A donor with mass ratio 0.25 in a magnetic field of 1.5: finding a lower bound with a short, complete proof

An electron moves at distance r from a charge 1 fixed at the origin, and at distance ρ from the z axis. Its mass is 0.25 along z and 1 across, so throughout, the z terms of ∇² and of products of gradients are divided by 0.25. A magnetic field of strength 1.5 is parallel to z. In the symmetric gauge, and with spin left out, it adds 1.5²/8 times the squared distance from the axis. E is the lowest level with angular momentum 0 about the z axis. In the crystal's effective atomic units
  H = −∇²/2 + V, with V = 9ρ²/32 − 1/r.
A large variational calculation gives a computed E, which guides the searches but is not used in the proofs. The task is to prove a lower bound without a basis set, and to find an upper bound.

The configurations are 0 ≤ ρ ≤ r. The lowest state is unique and has no nodes, so it is a function of r and ρ. With Δ = ∇²,
  |∇r|² = 4 − 3ρ²/r², |∇ρ|² = 1, ∇r·∇ρ = ρ/r, Δr = 2/r + 3ρ²/r³, Δρ = 1/ρ.

The local energy of φ = exp(−S) is
  W = Hφ/φ = V + ΔS/2 − |∇S|²/2.
For any state ψ of this form, integration by parts gives ⟨ψ|H − W|ψ⟩ = ∫|∇ψ − ψ∇φ/φ|²/2 ≥ 0, so E ≥ inf W (Barta's inequality). Here S must be finite inside the region. It may have cusps, but no kink across a surface, which would add a delta function to W. To be checked by hand, the proof must be short, so allow at most 15 terms in the numerator of W minus a constant, as one fraction in r and ρ. Limits are for ε → 0⁺. Proved bounds are rounded outwards, the window comes from the printed bounds, and its percentage is rounded up.

A beam search adds simple terms to S one at a time, within that limit, with constants sized from the variational calculation. At each step it keeps up to three forms of S, judged by their gap to the computed E and the length of the numerator, and in all it tries about 35. The steps below retrace the winning form, and show in hindsight that all but the last fall short of the final bound. Each new term is compared with others that are picked afterwards, from those that do clearly worse, or from the best few of those that are too long for the search.

Start with S = αr, for which
  W = (α − 1)/r + 3αρ²/(2r³) − 2α² + 3α²ρ²/(2r²) + 9ρ²/32.
A search over simple configurations finds a few that bound inf W from above.
  At r = ε, ρ = 0 (at the origin, along the axis), εW tends to C₁ = α − 1, which must not be negative.
  At r = 1/ε, ρ = 0 (far away, along the axis), W tends to W₁ = −2α².
So inf W ≤ W₁ + 2C₁ = −2α² + 2α − 2 = −3/2 − (2α − 1)²/2. Whatever the coefficients, that is at most −1.5.

Some candidates for a term βf, with all the coefficients optimized (computed):
  f | terms in the numerator | best β | inf W
  ln(2 + ρ²) | 13 | 0.77 | −1.55
  ρ⁶/r⁵ | 13 | no gain (meaning under about 1% of what is left to gain)
  ρ²/r | 8 | 0.23 | −0.58
  rρ²/(1 + r) | 20 | 0.36 | −1.86
  ρ⁴/r³ | 11 | no gain
Another candidate within the limit, ρ, does better at this step. But the winning form has f = ρ²/r, for which Δf = 4/r + 2ρ²/r³ − 9ρ⁴/r⁵, so that S = αr + βρ²/r and
  W = (α + 2β − 1)/r + (3α + 2β)ρ²/(2r³) − 9βρ⁴/(2r⁵) − 2β²ρ²/r² + 9ρ²/32 − 2(α − βρ²/r²)² + 3ρ²(α − βρ²/r²)²/(2r²) − 2βρ²(α − βρ²/r²)/r².
A search over simple configurations finds a few that bound inf W from above.
  At r = ε, ρ = 0 (at the origin, along the axis), εW tends to C₁ = α + 2β − 1, which must not be negative.
  At r = ε, ρ = ε (at the origin, perpendicular to the axis), εW tends to C₂ = 5α/2 − 3β/2 − 1, which must not be negative.
  At r = 1/ε, ρ = 0 (far away, along the axis), W tends to W₁ = −2α².
So inf W ≤ W₁ + C₁/2 + 2C₂/3 = −2α² + 13α/6 − 7/6 = −167/288 − (24α − 13)²/288. Whatever the coefficients, that is at most −0.57.

Some candidates for a term γf, with all the coefficients optimized (computed):
  f | terms in the numerator | best γ | inf W
  ρ⁶/r⁵ | 14 | −0.019 | −0.49
  ρ² | 10 | 0.26 | −0.05
  ρ⁴/r³ | 11 | −0.042 | −0.45
  ln(2 + ρ) | 24 | 0.92 | −0.28
  ln(2 + ρ²) | 22 | 0.67 | −0.16
The winning form has f = ρ², for which Δf = 4, so that S = αr + βρ²/r + γρ² and
  W = (α + 2β − 1)/r + (3α + 2β)ρ²/(2r³) − 9βρ⁴/(2r⁵) + 2γ + 9ρ²/32 − 2(α − βρ²/r²)² − (2βρ/r + 2γρ)²/2 − ρ(2βρ/r + 2γρ)(α − βρ²/r²)/r + 3ρ²(α − βρ²/r²)²/(2r²).
A search over simple configurations finds a few that bound inf W from above.
  At r = ε, ρ = ε (at the origin, perpendicular to the axis), εW tends to C₁ = 5α/2 − 3β/2 − 1, which must not be negative.
  At r = 1, ρ = 0 (along the axis), W is W₁ = −2α² + α + 2β + 2γ − 1.
  At r = 2, ρ = 2 (perpendicular to the axis), W is W₂ = −α²/2 − αβ − 4αγ − β²/2 − 4βγ − 8γ² + 5α/4 − 3β/4 + 2γ + 5/8.
So inf W ≤ 2W₁/3 + W₂/3 + 7C₁/18 = −3α²/2 − αβ/3 − 4αγ/3 − β²/6 − 4βγ/3 − 8γ²/3 + 37α/18 + β/2 + 2γ − 61/72 = −1/54 − (54α + 6β + 24γ − 37)²/1944 − (12β + 48γ − 11)²/972. Whatever the coefficients, that is at most −0.01.

Some candidates for a term δf, with all the coefficients optimized (computed):
  f | terms in the numerator | best δ | inf W
  ρ⁴/r³ | 14 | −0.045 | 0.058
  ρ | 14 | 0.12 | 0.035
  r² | 12 | no gain
  ln(0.5 + ρ²) | 24 | 0.011 | −0.047
The winning form has f = ρ⁴/r³, for which Δf = 16ρ²/r³ + 18ρ⁴/r⁵ − 45ρ⁶/r⁷, so that S = αr + βρ²/r + γρ² + δρ⁴/r³.
The optimum has α ≈ 0.478, β ≈ 0.261, γ ≈ 0.258 and δ ≈ −0.0450. To leave room to round the coefficients, aim for E ≥ 0.05. No short proof of that is found, so settle for E ≥ 0.03. The best bound proved along the way is E ≥ 0.05, with S = 12r/25 + 13ρ²/(50r) + 13ρ²/50 − 9ρ⁴/(200r³), but its proof is not short enough to check by hand.

Round the coefficients to fractions one at a time, optimizing the rest again. Repeat with larger denominators, and keep the shortest proof found. With S = 12r/25 + 13ρ²/(50r) + 13ρ²/50 − ρ⁴/(25r³),
  ∂S/∂r = 12/25 − 13ρ²/(50r²) + 3ρ⁴/(25r⁴)
  ∂S/∂ρ = 13ρ/(25r) − 4ρ³/(25r³) + 13ρ/25
  ΔS = 2/r + 33ρ²/(25r³) − 153ρ⁴/(50r⁵) + 9ρ⁶/(5r⁷) + 26/25
Multiply W − 0.03 by D = 20000r¹⁰, which is positive, one part at a time:
  D(V − 0.03) = −20000r⁹ − 600r¹⁰ + 5625r¹⁰ρ²
  DΔS/2 = 20000r⁹ + 13200r⁷ρ² − 30600r⁵ρ⁴ + 18000r³ρ⁶ + 10400r¹⁰
  D|∇S|²/2 = 4(24r⁴ − 13r²ρ² + 6ρ⁴)²(4r² − 3ρ²) + 16r²ρ²(13r² − 4ρ² + 13r³)(24r⁴ − 13r²ρ² + 6ρ⁴) + 16r⁴ρ²(13r² − 4ρ² + 13r³)²
    = 9216r¹⁰ − 9200r⁸ρ² + 8896r⁶ρ⁴ − 5644r⁴ρ⁶ + 2064r²ρ⁸ − 432ρ¹⁰ + 10400r⁹ρ² − 4368r⁷ρ⁴ + 1248r⁵ρ⁶ + 2704r¹⁰ρ²
  N = D(W − 0.03) = 13200r⁷ρ² − 30600r⁵ρ⁴ + 18000r³ρ⁶ + 584r¹⁰ + 9200r⁸ρ² − 8896r⁶ρ⁴ + 5644r⁴ρ⁶ − 2064r²ρ⁸ + 432ρ¹⁰ − 10400r⁹ρ² + 4368r⁷ρ⁴ − 1248r⁵ρ⁶ + 2921r¹⁰ρ²
W is lowest near r = 1.3, ρ = 1.2, so try simple squares, including some that are small there, along with factors that can't be negative in any configuration, and choose among them by linear programming:
  N = 10ρ²(52r³ + ρ⁴)(6ρ² − 5r²)² + r⁴ρ²(227r⁴ + 44ρ⁴)(4 − 3r)² + 39r³ρ²(7 − 3r)²(r² − ρ²)(ρ² + 5r³)/2 + 429r⁸(ρ² − r)² + 12r²ρ²(10r³ + 20ρ⁴ + 5r³ρ² + 33r⁴ρ²)(r² − ρ²) + r(157ρ² + 310r³ + 2510rρ²)(r² − ρ²)³/2 + 3r⁷ρ²/2 + 157rρ⁸/2 + r⁸ρ²/2 + r⁶ρ⁴/2 + 21r⁴ρ⁶ + 31r²ρ⁸ + 72ρ¹⁰ + r⁹ρ² + 75r⁷ρ⁴/2 + 87r⁵ρ⁶/2 + r¹⁰ρ²/2 + 105r⁸ρ⁴/2
In the final forms, every term is a product of squares and of factors that are nonnegative in the allowed ranges, so W ≥ 0.03 everywhere, and E ≥ 0.03.

For an upper bound, try ψ = P exp(−S), with S = αr and P a polynomial. With the parameters optimized (computed), a constant polynomial gives 0.5610. Add up to three more terms, one at a time, for as long as each closes at least 5% of the gap to the computed E and leaves the working short.
For the first of them, eight candidates are tried. The best, and a few of those that do clearly worse, would give:
  r² − ρ²: 0.2792
  ρ²: 0.4152
  r⁴: 0.5363
  ρ⁴: 0.5210
  r²: 0.4785
Keep r² − ρ².
The other seven are tried for the next term, and are listed in the same way:
  rρ²: 0.2569
  ρ²: 0.2706
  r: 0.2346
Keep r.
The other six are tried for the next term, and are listed in the same way:
  r²: 0.1970
  rρ²: 0.1991
  r³: 0.2043
Keep r².

Take S = 4r/3 and P = 5 + 4(r² − ρ²) + 5r − 2r². By the variational principle E ≤ ⟨WP² + |∇P|²/2⟩/⟨P²⟩, where ⟨X⟩ is the mean of X with weight exp(−2S). Here
  W = V + ΔS/2 − |∇S|²/2 = 1/(3r) + 2ρ²/r³ − 32/9 + 8ρ²/(3r²) + 9ρ²/32
  P² = 25 + 50r + 45r² − 40ρ² + 20r³ − 40rρ² + 4r⁴ − 16r²ρ² + 16ρ⁴
  |∇P|²/2 = 50 − 75ρ²/(2r²) + 80r − 100ρ²/r + 32r² − 24ρ²
Averaged over directions, ρ² → 2r²/3, ρ⁴ → 8r⁴/15 and ρ⁶ → 16r⁶/35. The radial integral has the weight r², with r from 0 to ∞. Every integrand is then a polynomial times an exponential, and ∫rⁿ exp(−kr) = n!/kⁿ⁺¹.
With the exact means, ⟨P²⟩ ≈ 104.383 and ⟨WP² + |∇P|²/2⟩ ≈ 20.6355, which proves E ≤ 0.1977.

Together, 0.03 ≤ E ≤ 0.1977, a window of 0.1677. The continuum starts at 0.75, so the state is bound, and the window is at most 31% of its binding energy.